The one-dimensional soft-Coulomb model of [Li–H]⁺

Three electrons on a continuous line repel by w(r) = 1/√(r² + 0.5625), in atomic units. Fixed nuclei of charges 3 and 1 at x = −2.5 and 2.5 attract each with v(x) = −3/√((x + 2.5)² + 0.5625) − 1/√((x − 2.5)² + 0.5625). E is the lowest doublet, and E′ the lowest quartet. Nuclear repulsion is not included.

Bounds, including those on v, orbital energies and Onsager's cost, are rounded outwards (lower ones down, upper ones up). Gaps and the percentage recovered come from the printed numbers.

Cutting the line at ±11 with Neumann conditions can only lower E, and v ≥ −0.426 outside. With one, two or three electrons out there, their repulsion dropped and the rest bounded as below, the energy is at least −5.426 − 0.426 = −5.852, −3.213 − 2 × 0.426 = −4.065 or −3 × 0.426 = −1.278. So a lower bound for |x| < 11 holds on the whole line, up to −5.852.

At the nuclei, v(−2.5) = −4 − 1/√25.5625 = −4.198 and v(2.5) = −3/√25.5625 − 4/3 = −1.927. Inside the cuts, orbitals 1 to 5 have energies of at least −3.213, −1.844, −1.490, −1.202, −0.875. Dropping w gives E ≥ −2 × 3.213 − 1.844 = −8.270.

Onsager: w is positive definite, so the three electrons with countercharges 1.7 and 0.5 at −2.5 and 2.5 have energy ≥ 0, self-terms included. In place of their repulsion, v becomes −1.3/√((x + 2.5)² + 0.5625) − 0.5/√((x − 2.5)² + 0.5625), at a cost of ½(3 + 1.7² + 0.5²)w(0) + 0.85w(5) ≤ 4.262. The new levels inside the cuts give E ≥ −2 × 1.259 − 0.674 − 4.262 = −7.454, recovering 45% of w's effect (about 1.80).

A preliminary trial state gives E ≤ −6.46. Bazley's inequality w ≥ P[P(w + c)⁻¹P]⁻¹P − c holds for any projection P and shift c > 0. If P keeps the orbital products with energy under the cutoff −6.46 + 3c, all others stay at or above −6.46, and a finite matrix gives the bound. Projected singly, the pairs in the orbitals (1,1,2), even or odd under exchange, would trade means for harmonic means:
pair | number | ⟨w⟩ | 1/⟨1/(w + 0.2)⟩ − 0.2
(1,1) even | 1 | 1.025 | 0.959
(1,2) odd | 1.5 | 0.756 − 0.118 ≈ 0.638 | 0.580
(1,2) even | 0.5 | 0.756 + 0.118 ≈ 0.874 | 0.766
First order is about −8.270 + 1.025 + 1.5 × 0.638 + 0.5 × 0.874 ≈ −5.851. The cutoff −5.86 keeps 22 doublets and gives −6.506. The best trial state's main configurations in the first eight orbitals have these uncertified weights.
orbitals | energy | in that matrix's lowest state | in the best trial state
(1,1,3) | −2 × 3.213 − 1.490 = −7.916 | 0.8840 | 0.8799
(1,1,4) | −2 × 3.213 − 1.202 = −7.628 | 0.0604 | 0.0593
(1,1,2) | −2 × 3.213 − 1.844 = −8.270 | 0.0430 | 0.0417
(1,1,5) | −2 × 3.213 − 0.875 = −7.301 | 0.0069 | 0.0068
(1,3,4) | −3.213 − 1.490 − 1.202 = −5.905 | 0.0032 | 0.0049
(2,2,3) | −2 × 1.844 − 1.490 = −5.178 | left out | 0.0024
(1,2,3) | −3.213 − 1.844 − 1.490 = −6.547 | 0.0011 | 0.0008
all others | – | 0.0014 | 0.0042

Rayleigh–Ritz with walls at ±11 gives upper bounds, and gaps are relative to w's effect, 1.80.
c | cutoff | Neumann states | lower | upper | gap | time
0.2 | −5.86 | 22 | −6.506 | −6.457 | 2.7% | 50 ms
0.5 | −4.96 | 55 | −6.486 | −6.466 | 1.1% | 70 ms
1 | −3.46 | 205 | −6.4770 | −6.4701 | 0.38% | 0.11 s
2 | −0.46 | 1150 | −6.4732 | −6.4717 | 0.083% | 0.95 s
So −6.4732 ≤ E ≤ −6.4717. The trial state has ⟨Σw⟩ ≈ 1.41 and largest natural occupations 1.9928, 0.9998, 0.0067, 0.0005, with 2.01 and 0.99 electrons nearest to x = −2.5 and 2.5.

The same method encloses the other state.
state | bound without w (inside the cuts) | main orbitals and weight | lower | upper | minus E
lowest quartet | −6.547 | (1,2,3), 90% | −5.45218 | −5.45193 | [1.01952, 1.02127]

Moving the two nuclei gives:
distance | nuclear repulsion | that plus E | E′ − E
4 | 3w(4) = 0.7372 | [−5.8856, −5.8827] | [1.03561, 1.03933]
4.5 | 3w(4.5) = 0.6576 | [−5.8833, −5.8803] | [1.0242, 1.0290]
5 | 3w(5) = 0.59336 | [−5.8799, −5.8783] | [1.01952, 1.02127]
5.5 | 3w(5.5) = 0.5405 | [−5.8791, −5.8761] | [1.0146, 1.0194]
6.5 | 3w(6.5) = 0.4585 | [−5.8795, −5.8723] | [1.0103, 1.0193]